Weighted Anderson clusters for the spin-½ Heisenberg chain of bow ties

Each cell n ∈ ℤ has spins aₙ, bₙ, cₙ, dₙ and fₙ of length ½ (ħ = 1), and

H = Σₙ [aₙ·cₙ + bₙ·cₙ + cₙ·dₙ + cₙ·fₙ + 0.75 (aₙ·bₙ + dₙ·fₙ) + dₙ·aₙ₊₁ + fₙ·bₙ₊₁].

Bound the ground-state energy per cell, e, by sharing each coupling among its copies in a finite cluster, equally and then optimally.

Gaps come from the printed, rounded bounds.

If the translates of K add up to H, then e is at least K's lowest level. All bounds are verified and rounded outwards. On the consecutive sites c₁, d₁, f₁, a₂, b₂, c₂ (written c₁…c₂), equal shares give

K = a₂·c₂ + b₂·c₂ + c₁·d₁ + c₁·f₁ + (3/4) (a₂·b₂ + d₁·f₁) + d₁·a₂ + f₁·b₂.

The sectors of K begin at −(7 + 6√5)/8 ≈ −2.5521 for total spin 0 (5 multiplets), −2.003 for 1 (9), −0.375 for 2 (5) and 1.875 for 3 (1). So e ≥ −2.553.

On b₁…c₂, equal shares give

K = a₂·c₂ + (1/2) (b₁·c₁ + b₂·c₂) + c₁·d₁ + c₁·f₁ + (3/4) (a₂·b₂ + d₁·f₁) + d₁·a₂ + f₁·b₂.

The sectors of K begin at −2.5355 for total spin ½ (14 multiplets), −1.932 for 3/2 (14), −0.346 for 5/2 (6) and 1.875 for 7/2 (1). So e ≥ −2.536.

The lowest multiplet has ⟨b₁·c₁⟩ = −0.45 and ⟨b₂·c₂⟩ = −0.05. To first order, moving part of a positive coupling to a copy with a higher mean raises the level. Optimizing and rounding gives

K = a₂·c₂ + 0.25 b₁·c₁ + 0.75 b₂·c₂ + c₁·d₁ + c₁·f₁ + 0.75 a₂·b₂ + 0.75 d₁·f₁ + d₁·a₂ + f₁·b₂.

The sectors of K begin at −2.4913 for total spin ½, −1.942 for 3/2, −0.355 for 5/2 and 1.875 for 7/2. So e ≥ −2.492. This cluster's −2.491 in the table below uses the shares before rounding.

Matrix-product states of bond dimension χ give e ≤ −1.819 (χ = 2), −2.242 (χ = 4), −2.284 (χ = 8), −2.290 (χ = 16) and −2.291 (χ = 32 to 48). For 13 of the 35 clusters tried, picked by their results, the table has the lower bound with equal shares, that level's total spin, and the bound with optimized shares. A gap is the distance to −2.291 as a fraction of |e| ≈ 2.291.

cluster | spins | states | equal shares | total spin | gap | optimized | gap | time
c₁…c₂ | 6 | 64 | −2.553 | 0 | 11% | −2.553 | 11% | 0.02 s
b₁…c₂ | 7 | 128 | −2.536 | ½ | 11% | −2.491 | 8.7% | 0.03 s
a₁…c₂ | 8 | 256 | −2.475 | 0 | 8.0% | −2.374 | 3.6% | 0.04 s
b₁…d₂ | 8 | 256 | −2.736 | 0 | 19% | −2.463 | 7.5% | 0.06 s
c₁…f₂ | 8 | 256 | −2.475 | 0 | 8.0% | −2.374 | 3.6% | 0.04 s
d₁…a₃ | 8 | 256 | −2.647 | 0 | 16% | −2.492 | 8.8% | 0.05 s
f₁…b₃ | 8 | 256 | −2.647 | 0 | 16% | −2.492 | 8.8% | 0.05 s
d₁…b₃ | 9 | 512 | −2.372 | ½ | 3.5% | −2.372 | 3.5% | 0.03 s
c₁…b₃ | 10 | 1024 | −2.635 | 0 | 15% | −2.372 | 3.5% | 0.2 s
c₁…c₃ | 11 | 2048 | −2.365 | ½ | 3.2% | −2.334 | 1.9% | 0.2 s
b₁…c₃ | 12 | 4096 | −2.476 | 0 | 8.1% | −2.334 | 1.9% | 0.5 s
a₁…c₃ | 13 | 8192 | −2.369 | ½ | 3.4% | −2.328 | 1.6% | 0.6 s
c₁…a₄ | 14 | 16384 | −2.425 | 0 | 5.8% | −2.325 | 1.5% | 3 s

So −2.325 ≤ e ≤ −2.291. The lower bound comes from the row c₁…a₄, whose shares are listed below. The cluster d₁…a₃, which cuts c₁·d₁, c₁·f₁ on the left and a₃·c₃, a₃·b₃, f₂·b₃ on the right, leaves an optimized gap of 0.201, which is 2.4 times the 0.083 of a₁…c₂, which cuts d₀·a₁, f₀·b₁ on the left and c₂·d₂, c₂·f₂ on the right. On c₁…c₃ optimizing gains 0.031. With the rest kept equal, reweighting aₙ·cₙ, bₙ·cₙ, cₙ·dₙ, cₙ·fₙ, dₙ·aₙ₊₁ and fₙ·bₙ₊₁ alone recovers over 99.9% of the unrounded gain; aₙ·bₙ and dₙ·fₙ alone, under 0.1%.

On c₁…a₄, the rounded shares below, listed from left to right, prove e ≥ −2.325. At the optimum, some state of the lowest level gives all copies of a term one mean. The means are uncertified.

term | copies' means at equal shares | new shares | common mean at the optimum | trial state
aₙ·cₙ | −0.49, −0.26 | 0.6, 0.4 | −0.262 | −0.253
bₙ·cₙ | −0.24, −0.15 | 0.57, 0.43 | −0.269 | −0.253
cₙ·dₙ | −0.53, −0.18, −0.06 | 0.17, 0.62, 0.21 | −0.249 | −0.253
cₙ·fₙ | −0.24, −0.12, −0.60 | 0.17, 0.71, 0.12 | −0.279 | −0.253
aₙ·bₙ | 0.06, −0.14 | 0.39, 0.36 | −0.046 | −0.059
dₙ·fₙ | 0.06, −0.14, 0.01 | 0.17, 0.47, 0.11 | −0.046 | −0.059
dₙ·aₙ₊₁ | −0.43, −0.59, −0.74 | 0.4, 0.53, 0.07 | −0.605 | −0.595
fₙ·bₙ₊₁ | −0.65, −0.65 | 0.36, 0.64 | −0.591 | −0.595

Periodic rings have the uncertified energies per cell −2.3720 for 2 cells (below [−2.325, −2.291]) and −2.2230 for 3 (above).

With coupling J on aₙ·cₙ, bₙ·cₙ, cₙ·dₙ, cₙ·fₙ, dₙ·aₙ₊₁ and fₙ·bₙ₊₁, the cluster b₁…c₂ has these rounded best shares. The upper bounds use χ ≤ 16.

J | equal-share bound | shares of bₙ·cₙ | e ≥ | e ≤
0.25 | −1.262 | 0, 0.25 | −1.16465 | −1.16391
0.5 | −1.523 | 0, 0.5 | −1.375 | −1.349
1.5 | −3.807 | 0.6, 0.9 | −3.790 | −3.431
2 | −5.119 | 0.8, 1.2 | −5.111 | −4.608